Bose–Hubbard model on the honeycomb bilayer at filling 1

Each site of the infinite honeycomb bilayer (one layer directly above the other) holds any number of bosons, n = b†b. A site has 3 in-plane bonds and 1 interlayer bond.
H = −Σ_in-plane K_ij − 2 Σ_interlayer K_ij + Σ u_i, with K_ij = b_i†b_j + h.c. and u = 4n(n − 1).
Bound e, the lowest energy per site at mean density ⟨n⟩ = 1.

Bounds and percentage ranges are rounded outwards (lower ends down, upper ends up). Gaps and other percentages come from the printed numbers.

Anderson's bound writes H as a sum of overlapping cluster Hamiltonians h, each at least its lowest level. Single bonds need no chemical potential here. Each h conserves N = Σ n, so small N can be diagonalized (levels at or near the minimum are rounded down, to certified floors). For the tail of large N, h is bounded by a sum of one-site floors, since ±K_ij ≤ n_i + n_j.
An in-plane bond has h = −K₁₂ + 0.2(u₁ + u₂). On |1, 1⟩, |2, 0⟩ (symmetrized) it is [0, −2; −2, 1.6]. For N = 0…3 the lowest levels are 0, −1, −1.3541, −0.924. For whole n the floor is 0.8n² − 1.8n ≥ 0.6n − 1.6 on each end, so h ≥ 0.6N − 3.2, which is at least −0.8 from N = 4 on.
An interlayer bond has 2 times the h of an in-plane bond.
So e ≥ 3/2 × (−1.3541) + 1/2 × (−2.7082) ≥ −3.386.

For the star of bonds around a site, let h be 0.59u − 0.57n at the centre, plus the mean of 0.23u + 0.34n − 1.5K over its 3 in-plane neighbours, plus 0.18u + 0.09n − K for its interlayer neighbour. For N = 0…10 the lowest levels are 0, −1.6, −2.293, −2.675, −2.859, −2.864, −2.684, −2.32, −1.78, −1.063, −0.17. For whole n the floor is 2.36n² − 5.43n ≥ n − 4.07 on the centre, (23/75)n² − (52/75)n ≥ n − 2.32 on each of 3 tips and 0.72n² − 1.63n ≥ n − 2.38 on one tip, so h ≥ N − 13.41, which is at least −2.41 from N = 11 on. The stars add up to H with u replaced by u − 0.14n, so e ≥ 0.14 − 2.864 ≥ −2.724.

Trial states bound e from above. The best Gutzwiller product of one-site states that was found has probabilities P(0), P(1), … ≈ 0.221, 0.574, 0.188, 0.016, 0.001, <0.001, … with |⟨b⟩| = 0.92. From its unrounded amplitudes, on-site energy 1.913 and hopping −4.25 give e ≤ −2.337. Products of clusters of 2 sites, holding all the interlayer bonds, give −2.401. Those of 4 sites, holding 1/3 of the in-plane bonds and all the interlayer bonds, give −2.423.

In the table, a cluster's bonds first have equal weights within a class, each with its share of its ends. Then each u, n and bond gets its own weight. The chemical potential is optimized for every entry. Sectors up to the listed N are certified one by one, on symmetric states, which hold the lowest level by Perron–Frobenius. A double star is a bond and every bond that touches it. 'With all neighbours' adds every adjacent site, and all bonds among them. Gaps from the reweighted bounds to −2.423 are relative to T = 4.26, the size of the hopping energy in the cluster product.
clusters | sites | N ≤ | states in the largest sector | e ≥ (equal) | e ≥ (reweighted) | gap | seconds
bonds | 2, 2 | 24 | 13 | −3.386 | −3.386 | 23% | 0.1
4-rings | 4 | 8 | 45 | −2.860 | −2.860 | 10% | 0.04
stars | 5 | 10 | 256 | −2.737 | −2.724 | 7.1% | 0.3
two 4-rings on one bond | 6 | 12 | 1596 | −2.709 | −2.686 | 6.2% | 0.4
double stars | 8, 8 | 19 | 108966 | −2.651 | −2.619 | 4.6% | 61
bonds with all neighbours | 8, 8 | 19 | 108966 | −2.644 | −2.609 | 4.4% | 76

Once averaged over the lattice's symmetries, a state has the same ⟨n⟩, ⟨u⟩ and ⟨K⟩ throughout each class, and reweighting exploits that. The optimum of the equally weighted bonds with all neighbours has these uncertified averages (leaving out a cluster whose bonds' best weights are nearly 0, where any missing share lies):
part | averages | its best share of the class's u or K
α: 2 sites of degree 4 | ⟨n⟩ = 0.99, ⟨u⟩ = 1.731 | 0.63
β: 6 sites of degree 2 | ⟨n⟩ = 1.00, ⟨u⟩ = 1.655 | 0.36
1 interlayer bond α–α | ⟨K⟩ = 1.72 | 0.73
6 in-plane bonds α–β | ⟨K⟩ = 1.69 | 0.99
3 interlayer bonds β–β | ⟨K⟩ = 1.80 | 0.26
After reweighting, ⟨u⟩ = 1.731 on sites, ⟨K⟩ = 1.76 on interlayer bonds and ⟨K⟩ = 1.72 on in-plane bonds. Leaving the weights of n, of u or of the bonds unoptimized gives −2.615, −2.639 or −2.640. With all weights free, also making equivalent sites agree on every P(n) up to n = 4 adds nothing visible. Thus −2.609 ≤ e ≤ −2.423, and the Gutzwiller bound is too high by 2.0% to 6.4% of T.

With the hopping scaled by s, using reweighted two 4-rings on one bond:
s | e ≥ | Gutzwiller e ≤ | its largest |⟨b⟩|
1/4 | −0.153 | 0.000 | 0
1/2 | −0.720 | −0.432 | 0.78
3/4 | −1.632 | −1.314 | 0.88
5/4 | −3.803 | −3.426 | 0.94
3/2 | −4.954 | −4.555 | 0.96
2 | −7.315 | −6.881 | 0.97
As e is concave in s, the true hopping energy at s = 1 is at least (−7.315 + 2.423)/1 = −4.892 and at most (−2.423 + 0.72)/0.5 = −3.406.